Sturmian bounds for H₄³⁺ as a rectangle

Nuclei 1,2 (charge 1) are at height z = 1.2, 1 from the z axis, at azimuths 0° and 180°; nuclei 3,4 (charge 1) are at height z = −1.2, 1 from the z axis, at azimuths 0° and 180°. They are held fixed. An electron in ℝ³, at distances r₁, …, r₄ from them, has H = −½Δ − 1/r₁ − 1/r₂ − 1/r₃ − 1/r₄ in atomic units. We enclose its ground energy E.

Bounds are rounded outwards (lower ones down, upper ones up). Gaps come from the printed bounds.

The point group D₂h makes all 4 sites equivalent. The table gives the distances Rᵢⱼ, the potential of the other charges Zⱼ, and ⟨H⟩ (rounded up) in each nucleus's own 1s orbital. Distances, overlaps and matrices are shown rounded, but used unrounded.
site | to 1 | to 2 | to 3 | to 4 | Σ Zⱼ/Rᵢⱼ | 1s energy
1 | 0 | 2 | 2.4 | 3.12 | 1.24 | −1.69
Site 1 gives E ≤ −1.69, and merging all 4 units of charge gives E ≥ −8.

In the inner product of −½Δ + k²/2, k/rᵢ = Σₙ Pᵢₙ/n, where Pᵢₙ projects on the n² Sturmians of shell n about site i (hydrogen orbitals, all with exponent k). So H ≥ −k²/2 exactly when K = Σ ZᵢPᵢₙ/n is at most k (Birman–Schwinger). Past shell N, replacing 1/n by 1/(N+1) raises K and gives a lower bound on E, while replacing it by 0 gives an upper bound. As Σₙ Pᵢₙ = 1, either leaves a finite matrix.

For N = 1, K ≤ 2 + ½Σ ZᵢPᵢ₁, and that sum's nonzero eigenvalues are those of Mᵢⱼ = S(Rᵢⱼ)Zⱼ, with the overlap S(R) = (1+kR)e^(−kR). For a positive v, the top one lies between the least and greatest (Mv)ᵢ/vᵢ (Collatz–Wielandt). At k = 2.55, S(2) = 0.037, S(2.4) = 0.016 and S(3.12) = 0.0031. Each row sums to 1 + 0.037 + 0.016 + 0.0031, which unrounded is at most 1.056. So K ≤ 2 + 1.056/2 ≤ 2.55, and E ≥ −3.25125.
For the upper bound, K ≥ Σ ZᵢPᵢ₁. At k = 1.4, S(2) = 0.231, S(2.4) = 0.151 and S(3.12) = 0.068. Each row sums to 1 + 0.231 + 0.151 + 0.068, which unrounded is at least 1.450. So K reaches 1.450 ≥ 1.4, and E ≤ −0.98.

More shells, with k tuned, give these bounds in interval arithmetic. Only functions invariant under D₂h are needed, as the ground state is positive.
N | functions | tail 4/(N+1) | lower | upper | gap/(−E) | time
1 | 1 | 2 | −3.20 | −1.02 | 109% | 9 ms
2 | 4 | 4/3 | −2.26 | −1.47 | 39% | 7 ms
3 | 10 | 1 | −2.07 | −1.83 | 12% | 7 ms
4 | 20 | 4/5 | −2.031 | −1.956 | 3.7% | 8 ms
6 | 56 | 4/7 | −2.013 | −1.989 | 1.2% | 10 ms
8 | 120 | 4/9 | −2.008 | −1.996 | 0.60% | 30 ms
12 | 364 | 4/13 | −2.0047 | −2.0010 | 0.18% | 0.2 s
16 | 816 | 4/17 | −2.0040 | −2.0022 | 0.090% | 1.3 s
20 | 1540 | 4/21 | −2.00364 | −2.00269 | 0.047% | 4.2 s
From N = 12 to 20 the gap falls like N^−2.7. The upper bound passes site 1's −1.69 by N = 3. An uncertified Ritz calculation in 208 Gaussians gives −2.00325.

A cut only misprices the weight beyond it. Here, uncertified, are the N = 20 trial state's weights ⟨Pᵢₙ⟩ in percent, the Gaussians' ⟨1/rᵢ⟩ = −∂E/∂Zᵢ, and the same derivative of the N = 2 lower bound.
site | n=1 | 2 | 3 | 4 | 5 | n>5 | ⟨1/rᵢ⟩ | at N=2
1 | 22.1 | 27.8 | 28.1 | 13.8 | 3.4 | 4.8 | 0.640 | 0.898
So ⟨−½Δ⟩ ≈ −2.003 + 4×0.640 ≈ 0.56.

Multiplying every length by t, at N = 16, with the nuclear repulsion U ≥ 2.473/t:
t | E | gap/(−E) | E + U at least
0.25 | [−4.70541, −4.70466] | 0.016% | 5.18
0.5 | [−3.20757, −3.20657] | 0.031% | 1.73
0.75 | [−2.4558, −2.4544] | 0.057% | 0.841
1 | [−2.0040, −2.0022] | 0.090% | 0.469
1.25 | [−1.7030, −1.7007] | 0.14% | 0.275
1.5 | [−1.4893, −1.4861] | 0.22% | 0.159
2 | [−1.2105, −1.2048] | 0.47% | 0.0260
E rises with t (Lieb–Simon), so each row's lower bound holds out to the next, starting from −8 at t = 0. That keeps E + U above hydrogen's −0.5 for all t ≤ 2.